Two atoms in a one-dimensional trap with a point barrier

Atoms A and B of masses 2 and 1 move on a continuous line, each in a harmonic trap with ħ = ω = 1, at whose centre sits a fixed point barrier C. Pairs repel by gδ(x − x′), with g(AB) = 2, g(AC) = 2 and g(BC) = 0.5. E is the third level of even parity.

Bounds are rounded outwards (lower ones down, upper ones up). Gaps come from the printed numbers.

In mass-scaled coordinates this is a plane oscillator, where a pair of reduced mass μ makes a δ line of strength γ = g√μ: 2√(2/3) = 1.6330 for AB, 2√2 = 2.8284 for AC and 0.5√1 = 0.50000 for BC. Each ordering fills a wedge of angle φ, with cos²φ = (2/3) × 2/2² = 1/3 (54.736°) for BAC, cos²φ = (2/3) × 1/1² = 2/3 (35.264°) for ABC and φ = 90° for ACB. Free levels are 1, 3, 3, 3, 5, 5, 5, 5, …, and hard cores on all three pairs give 3 + 180°/90.000° in ACB, so 3 ≤ E ≤ 5.

In the free states with (2, 0), (1, 1) and (0, 2) quanta along and across AB, √π V = 1.6330 × [[1, 0, 0], [0, 0, 0], [0, 0, 1/2]] + 2.8284 × [[1/3, 0, 1/3], [0, 2/3, 1/3], [1/3, 1/3, 1/2]] + 0.50000 × [[1/2, −1/3, 1/3], [−1/3, 2/3, 0], [1/3, 0, 1/3]] ≈ [[2.826, −0.167, 1.109], [−0.167, 2.219, 0.943], [1.109, 0.943, 2.397]], with eigenvalues 0.915, 2.627 and 3.900, so first order estimates 3 + 2.627/√π = 4.482.

Weinstein weakens each line by letting it act on only n Hermite modes. With G their free resolvent, each negative eigenvalue of 1/γ + G(ε) is a level lifted above ε. Take ε = 3.27 and the mode exp(−x²/2), which leaves 2.77 for the motion across. On one line G = Γ(−1.135)/2Γ(−0.635) = −0.9338. Between lines √π G = Σⱼ C(2j, j) 4⁻ʲ cos²ʲφ/(2j + 1 − ε):
AB and AC: −1/2.27 − (1/6)/0.27 + (1/24)/1.73 + (5/432)/3.73 + (35/10368)/5.73 + …, so the whole series gives G = −0.5810
AB and BC: −1/2.27 − (1/3)/0.27 + (1/6)/1.73 + (5/54)/3.73 + (35/648)/5.73 + …, so G = −0.8666
AC and BC: −1/2.27, so G = −0.2485.
On AB, AC and BC, 1/γ + G = [[0.6124 − 0.9338, −0.5810, −0.8666], [−0.5810, 0.3536 − 0.9338, −0.2485], [−0.8666, −0.2485, 2.0000 − 0.9338]], with eigenvalues −1.30, −0.023 and 1.48. Of four free levels under 3.27, two can stay, so E ≥ 3.27. At 3.32, [[−0.148, −0.521, −0.751], [−0.521, −0.407, −0.243], [−0.751, −0.243, 1.240]] lifts one of four, too few.

Rayleigh–Ritz with polynomials in each wedge's polar coordinates gives upper bounds. Gaps are relative to the shift from 3, about 0.809.
n | trial functions | lower | upper | gap | time
1 | hard cores | 3.27 | 5.00 | 214% | 0.10 s
2 | 19 | 3.805 | 3.864 | 7.3% | 0.12 s
4 | 61 | 3.80932 | 3.80944 | 0.015% | 0.15 s
8 | 127 | 3.8093708 | 3.8093730 | 0.00027% | 0.24 s
16 | 271 | 3.80937271 | 3.80937287 | 2.0×10⁻⁵% | 0.48 s
So 3.80937271 ≤ E ≤ 3.80937287. Eight modes give 3.774 without AB (whose trial ⟨V⟩ is 0.019), 3.477 without AC (whose trial ⟨V⟩ is 0.227) and 3.621 without BC (whose trial ⟨V⟩ is 0.176).

The same methods enclose the other low levels of this symmetry.
level | free | bounds (lower at n = 8) | all cores hard
lowest | 1 | [2.25104, 2.25202] | 1 + 180°/90.000° ≈ 3.000 in ACB
second | 3 | [3.47934, 3.47948] | 1 + 180°/54.736° ≈ 4.289 in BAC
fourth | 3 | [4.1413, 4.1439] | 1 + 360°/90.000° ≈ 5.000 in ACB
fifth | 5 | [5.117459, 5.117461] | 1 + 180°/35.264° ≈ 6.104 in ABC
sixth | 5 | [5.42014, 5.42047] | 3 + 180°/54.736° ≈ 6.289 in BAC

Scaling all couplings:
g(AB), g(AC), g(BC) | lower at n = 16 | upper
0.2, 0.2, 0.05 | 3.1386446 | 3.1386451
1, 1, 0.25 | 3.5324142 | 3.5324174
4, 4, 1 | 4.114351 | 4.114371
20, 20, 5 | 4.78784 | 4.78796